Vibrational levels v = 0 to 7 of ⁷²Ge³¹P

The ²Σ⁺ state of ⁷²Ge³¹P, not rotating and with electron spin ignored, is modelled in cm⁻¹ on the whole line by

H = −1.752 d²/dx² + V, V = 39840y² − 800y³ − 1100y⁴ − 400y⁵ + 4800y⁶, y = 1 − e⁻ˣ < 1.

Here x = 1.5(r − 2.067) for a bond length r in Å, and the reduced mass 21.65 u gives the kinetic coefficient K = 1.752. V was fitted to CCSD(T)/def2-TZVPP energies from 1.86 to 2.34 Å (rms error 0.5 cm⁻¹ about its unrounded minimum) and made to keep a single well outside that range; the rounded numbers define H.

Enclose the eigenvalues E₀ < … < E₇. Could a single Morse curve have these 8 levels? All claims are about this model, not about experiment.

Bounds, including derived ones and any figure marked "at least", are rounded outwards (lower ones down, upper ones up). Unless stated otherwise, widths and differences come from the printed numbers.

A lower bound on E₇ from a trial function needs one on E₈ first. The Morse curve M = 39500(y − 0.0005)² − 2 lies under V, since V − M ≈ 1.99 + 39.5y + 340y² − 800y³ − 1100y⁴ − 400y⁵ + 4800y⁶ is never negative for y ≤ 1 (Sturm's theorem). Its levels, 525.87(v + ½) − 1.752(v + ½)² − 2, are lower bounds by the min–max principle: E₀ ≥ 260.4, E₁ ≥ 782.8, E₂ ≥ 1301.7, E₃ ≥ 1817.0, E₄ ≥ 2328.9, E₅ ≥ 2837.2, E₆ ≥ 3342.1, E₇ ≥ 3843.4 and E₈ ≥ 4341.3.

As trial functions take φ_v = exp(−(150.01 − v)x − 150.6e⁻ˣ) L_v^(300.02 − 2v)(301.2e⁻ˣ), with L a Laguerre polynomial. They are the eigenfunctions of a Morse curve close to 39736(y − 0.000598)², and their mean energies ε and variances σ² are rational. Kato's inequalities, ε − σ²/(β − ε) ≤ E_v ≤ ε + σ²/(ε − α) for E_(v−1) ≤ α < ε < β ≤ E_(v+1), pass each level's best bound so far to its neighbour. Going down, the first step is 3858.7152 − 32.63/(4341.3 − 3858.7152) for E₇. Going up from E₀ ≤ 263.726, the first step is 788.3700 + 12.92/524.644 for E₁.

v | ε | σ² | lower | upper
0 | 263.7258 | 5.519 | 263.715 | 263.726
1 | 788.3700 | 12.92 | 788.345 | 788.395
2 | 1309.2896 | 14.48 | 1309.261 | 1309.318
3 | 1826.5049 | 12.86 | 1826.479 | 1826.530
4 | 2340.0358 | 10.93 | 2340.014 | 2340.058
5 | 2849.9018 | 11.63 | 2849.878 | 2849.925
6 | 3356.1220 | 17.90 | 3356.086 | 3356.158
7 | 3858.7152 | 32.63 | 3858.647 | 3858.781

Lehmann's method uses all functions at once: if (H − λ)(H − 4341.3) is negative on a j-dimensional space, at least j levels lie between λ and 4341.3, and as at most 8 lie below that, E_(8−j) > λ. Take exp(−(143.01 + k)x − 150.6e⁻ˣ) for k = 0, …, N − 1, which span φ₀ to φ₇ at N = 8. With Ritz values from above, the widths for some of the levels, in parts per million of the fundamental (524.7 cm⁻¹), are as follows. The first row is the table above, and the others are taken before rounding. Only the first row's time includes optimizing the exponents.

functions | E₀ | E₁ | E₃ | E₅ | E₆ | E₇ | time
one each | 21 | 95 | 97 | 90 | 140 | 260 | 800 ms
N = 8 | <0.001 | <0.001 | 0.021 | 11 | 25 | 100 | 8 ms
N = 12 | <0.001 | <0.001 | <0.001 | <0.001 | 0.033 | 0.50 | 10 ms
N = 16 | <0.001 | <0.001 | <0.001 | <0.001 | <0.001 | <0.001 | 20 ms

For v = 2, 3 and 4, ε is provably below E_v (by up to 0.0026), so the mean alone would have been a false upper bound. The best of these enclosures for ⁷²Ge³¹P, rounded outwards, are:

v | E_v | E_v − 2E_(v−1) + E_(v−2)
0 | [263.71550, 263.71551] | –
1 | [788.36642, 788.36643] | –
2 | [1309.29043, 1309.29044] | [−3.72693, −3.72689]
3 | [1826.50750, 1826.50751] | [−3.70696, −3.70692]
4 | [2340.03733, 2340.03734] | [−3.68726, −3.68722]
5 | [2849.89931, 2849.89932] | [−3.66787, −3.66783]
6 | [3356.11253, 3356.11254] | [−3.64878, −3.64874]
7 | [3858.69576, 3858.69577] | [−3.63001, −3.62997]

A Morse spectrum has equal second differences, so these levels are not one. Extrapolating it from the lowest three gives 21E₂ − 35E₁ + 15E₀ for v = 7. That lies in [3858.00648, 3858.00719], and is too low by at least 0.68 cm⁻¹.

Gaps and ratios use the printed bounds unless stated. Intermediate decimals and uncertified values are each rounded from full precision.